A Delsarte–Yudin test of an eigenspace embedding of the dual polar graph of O⁺(6, 2) as a ground state of −ln r on S¹³

N = 30 classical particles lie on the unit sphere in ℝ¹⁴, and r is the chord between two. The energy E sums −ln r over all 435 pairs, and E₀ is its minimum. The candidate is the vertices of the dual polar graph of O⁺(6, 2), which is distance-regular with intersection array {7, 6, 4; 1, 3, 7}, projected on the eigenspace −2 of its adjacency matrix and normalized.

Bounds are rounded outwards (lower ones down, upper ones up). Unlike other decimals, differences from a bound (also as percentages) use its printed value, and shares of the slack are rounded so that they add up.

A vertex has 7, 14, 8 others at graph distances 1, 2, 3. The eigenvalue equation for the inner products t_i at distance i reads 7t₁ = −2, 1 + 6t₂ = −2t₁, 3t₁ + 4t₃ = −2t₂, so they are −2/7, −1/14, 1/4. Their squares sum to 15/7 over all vertices, which confirms the dimension 30/(15/7) = 14.

With t = x·y = 1 − r²/2, a pair has f(t) = −½ ln(2 − 2t). The zonal polynomials of S¹³ are P₁ = t, P₂ = (14t² − 1)/13, P₃ = (16t³ − 3t)/13, P₄ = (96t⁴ − 32t² + 1)/65, P₅ = (24t⁵ − 12t³ + t)/13, … Decimals are calculated from unrounded values, and then rounded.
t | partners n | f | P₂ | P₃ | P₄ | P₅
−2/7 | 7 | −0.472231 | 1/91 | 166/4459 | −467/31213 | −866/218491
−1/14 | 14 | −0.38107 | −1/14 | 11/686 | 31/2401 | −347/67228
1/4 | 8 | −0.202733 | −1/104 | −1/26 | −1/104 | 11/1664
So E/N = ½ Σ n f = −5.13123. The candidate's structure factors S_k = 1 + Σ n P_k are S₁ = 0, S₂ = 0, S₃ = 750/637, S₄ = 4455/4459, S₅ = 475875/499408, so it's a 2-design. Any configuration's S_k are sums of squares, and for h = Σ c_k P_k,
2E/N = 30c₀ − h(1) + Σ n (f − h) + Σ_(k≥1) c_k S_k.
A bound needs h ≤ f and c₁, c₂, … ≥ 0.

Interpolating f at its own −2/7, −2/7, −1/14, −1/14, 1/4, 1/4 gives Newton coefficients −0.472231, 0.388889, 0.170464, 0.102826, 0.0930156, 0.0930108, and h = −0.326918 + 0.536348 P₁ + 0.273992 P₂ + 0.174543 P₃ + 0.0922182 P₄ + 0.0503809 P₅. It proves E₀/N ≥ −5.3041, and misses the candidate by (c₃S₃ + c₄S₄ + c₅S₅)/2 ≈ 0.173.

In an ideal 3-design, the 29 partners would have Σt = −1, Σt² = 8/7, Σt³ = −1. Gauss quadrature puts them at the roots of 105t² + 91t − 1, that is at −0.8775, 0.0109, with weights 1.48, 27.52. Let h touch f nearby. The divided differences of f at −4/5, −4/5, 0, 0 are
order 0: −0.640467, −0.640467, −0.346574, −0.346574
order 1: 0.277778, 0.367367, 0.5
order 2: 0.111986, 0.165792
order 3: 0.0672569
Newton's products expand as
t + 4/5 = 4/5 + P₁
(t + 4/5)² = 249/350 + (8/5) P₁ + (13/14) P₂
(t + 4/5)²t = 4/35 + (331/400) P₁ + (52/35) P₂ + (13/16) P₃
So h = −0.330888 + 0.512611 P₁ + 0.203912 P₂ + 0.0546463 P₃. The slack f − h = (t + 4/5)²t² f⁽⁴⁾(ξ)/24 is nonnegative, like every derivative of f. Hence E₀/N ≥ (30c₀ − h(1))/2 ≈ (30 × (−0.330888) − 0.440281)/2, and
−5.1835 ≤ E₀/N ≤ −5.1312.

These bounds differ by 0.0523, which is 13% of the 0.395 saved over random positions. Of the slack, 5.7% comes from t = −2/7, 1.6% from t = −1/14, 31.1% from t = 1/4 and 61.6% from S₃. The candidate is not a ground state: numerical descent reaches a verified E/N ≤ −5.1807, which is below the candidate's E/N by 0.0495, or 95% of the gap. So −5.1835 ≤ E₀/N ≤ −5.1807.

Lower degrees give −5.28 (degree 1, contacts at −0.034) and −5.188 (degree 2, contacts at −1, 0.005).